Grand potential of free fermions on the Union Jack lattice at T = 1/2

The infinite Union Jack lattice has sites A and B in each cell (r₁,r₂). The bonds are A–A(1,0), A–A(0,1), A–B, A–B(−1,0), A–B(0,−1), A–B(−1,−1) and their translates, where a bare letter means cell 0. Spinless fermions hop with the one-particle matrix h, whose elements are −1 on every bond, with site energies 2 measured from the chemical potential. With Boltzmann's constant 1, bound W = 1 − T ln 2 − Ω, where Ω is the grand potential per site.

Bounds are rounded outwards (lower ones down, upper ones up), and the gaps between them come from the printed numbers. The factor by which the site weights grow is rounded up to a multiple of 1/2.

Over h's eigenvalues ε, Ω = ⟨ε⟩/2 − T⟨ln 2cosh(ε/2T)⟩. So W is the mean of g(x) = (1/2) ln cosh(√x) over the spectrum of x = h². As a sum of T ln(1 + x/ν²) over Matsubara frequencies ν, g has derivatives of alternating sign. The absolute entries of h map the site weights (3, 2) to (26, 16), at most 9 times as much, so x ≤ 81.

Summing the squares in a row of hᵏ gives the diagonal of h²ᵏ.
At A, h²: 2² + 8×1² = 12; h⁴: 12² + 4×3² + 8×2² + 12×1² = 224; h⁶: 40² + 4×21² + 4×15² + 4×10² + 8×5² + 4×3² + 4×2² + 12×1² = 4928; h⁸: 224² + 4×90² + 4×74² + 8×38² + 8×18² + 8×14² + 4×13² + 8×7² + 4×6² + 8×5² + 12×2² + 12×1² = 121664.
At B, h²: 2² + 4×1² = 8; h⁴: 8² + 8×2² + 12×1² = 108; h⁶: 24² + 4×15² + 4×6² + 4×3² + 8×2² + 16×1² = 1704; h⁸: 108² + 4×42² + 4×38² + 4×22² + 8×14² + 4×6² + 8×5² + 4×3² + 24×2² + 16×1² = 28492.

For k = 0, 1, …, the moments mₖ = ⟨xᵏ⟩ begin 1, 10, 166, 3316, 75078, 1883100, 51280156, 1485781160. The means of (81 − x)xᵏ begin 71, 644, 10130, 193518, 4198218, 101250944.

A Gauss, Radau or Lobatto rule replaces the spectrum by a few weighted nodes with the same moments up to order K, fixing none, one or both ends of x's range as nodes. The others are the roots of a polynomial that is orthogonal under the weight which vanishes at those ends. The rule integrates a Hermite interpolant of g, whose remainder has one sign, so rules with a node at 0 give lower bounds and the others upper bounds.
K = 1: Lobatto gives (71/81) g(0) + (10/81) g(81), so W ≥ 0.512.
   Gauss gives g(10), so W ≤ 1.236.
K = 2: Radau gives (33/83) g(0) + (50/83) g(83/5), so W ≥ 1.018.
   Radau gives 0.9871 g(644/71) + (66/5107) g(81) ≈ 1.1455 + 0.0537, so W ≤ 1.200.
K = 3: Lobatto gives 0.3711 g(0) + 0.62726 g(5065/322) + 0.001646 g(81) ≈ 0 + 1.0266 + 0.0068, so W ≥ 1.033.
   Gauss, from the roots of 11x² − 276x + 934, gives 0.6495 g(4.032) + 0.3505 g(21.06) ≈ 0.433 + 0.683, so W ≤ 1.116.
K = 4: Radau, from the roots of 1401x² − 50081x + 366773, gives 0.2686 g(0) + 0.56795 g(10.280) + 0.1634 g(25.47) ≈ 0 + 0.7141 + 0.3557, so W ≥ 1.069.
   Radau, from the roots of 152247x² − 3608029x + 11004346, gives 0.6130 g(3.595) + 0.3867 g(20.10) + 0.0002746 g(81) ≈ 0.376 + 0.733 + 0.001, so W ≤ 1.110.
K = 5: Lobatto, from the roots of x² − 33.774x + 230.76, gives 0.25486 g(0) + 0.54787 g(9.511) + 0.19722 g(24.26) + 5.2255×10⁻⁵ g(81) ≈ 0 + 0.656 + 0.417 + 0.0002, so W ≥ 1.073.
   Gauss, from the roots of 98529x³ − 4634574x² + 53707817x − 94461050, gives 0.4643 g(2.134) + 0.4716 g(15.05) + 0.06405 g(29.86) ≈ 0.1904 + 0.7514 + 0.1528, so W ≤ 1.095.

Gaps are relative to the last row's midpoint, W ≈ 1.09, and some odd K are skipped.
K | W ≥ | W ≤ | gap/W
6 | 1.0846 | 1.0937 | 0.83%
7 | 1.0852 | 1.0903 | 0.47%
8 | 1.0872 | 1.0900 | 0.26%
10 | 1.08795 | 1.08876 | 0.074%
12 | 1.08814 | 1.08838 | 0.022%
14 | 1.088210 | 1.088280 | 0.0064%
16 | 1.088231 | 1.088254 | 0.0021%
18 | 1.0882373 | 1.0882446 | 0.00067%
20 | 1.0882391 | 1.0882414 | 0.00021%
These rules and 20 exact moments took 0.2 s. The high-temperature series begins 5/2 − 83/12 + 1658/45 − 70907/280 ≈ −220.8, with growing terms. At K = 8, knowing only x ≤ 162 gives W ≤ 1.0902, and having no ceiling W ≤ 1.0903, which multiply the gap by 1.1 and 1.1.

Now reverse the hopping's sign on the bonds A–A(1,0) and A–B and their translates.
At A, h²: 2² + 8×1² = 12; h⁴: 12² + 6² + 6×4² + 2×3² + 2² + 14×1² = 312; h⁶: 56² + 31² + 4×29² + 2×23² + 2×18² + 4×8² + 7² + 6×6² + 4×5² + 4×4² + 2×3² + 18×1² = 9888.
At B, h²: 2² + 4×1² = 8; h⁴: 8² + 6² + 2×4² + 2² + 12×1² = 148; h⁶: 32² + 31² + 2×23² + 4×8² + 7² + 4×6² + 8×4² + 2×3² + 18×1² = 3656.
The moments become 1, 10, 230, 6772, 227526, 8273340, …, first differing at m₂. With the same K for both models, it takes K = 4 to prove that this raises Ω, by W ≤ 1.034 against the old bound, W ≥ 1.069.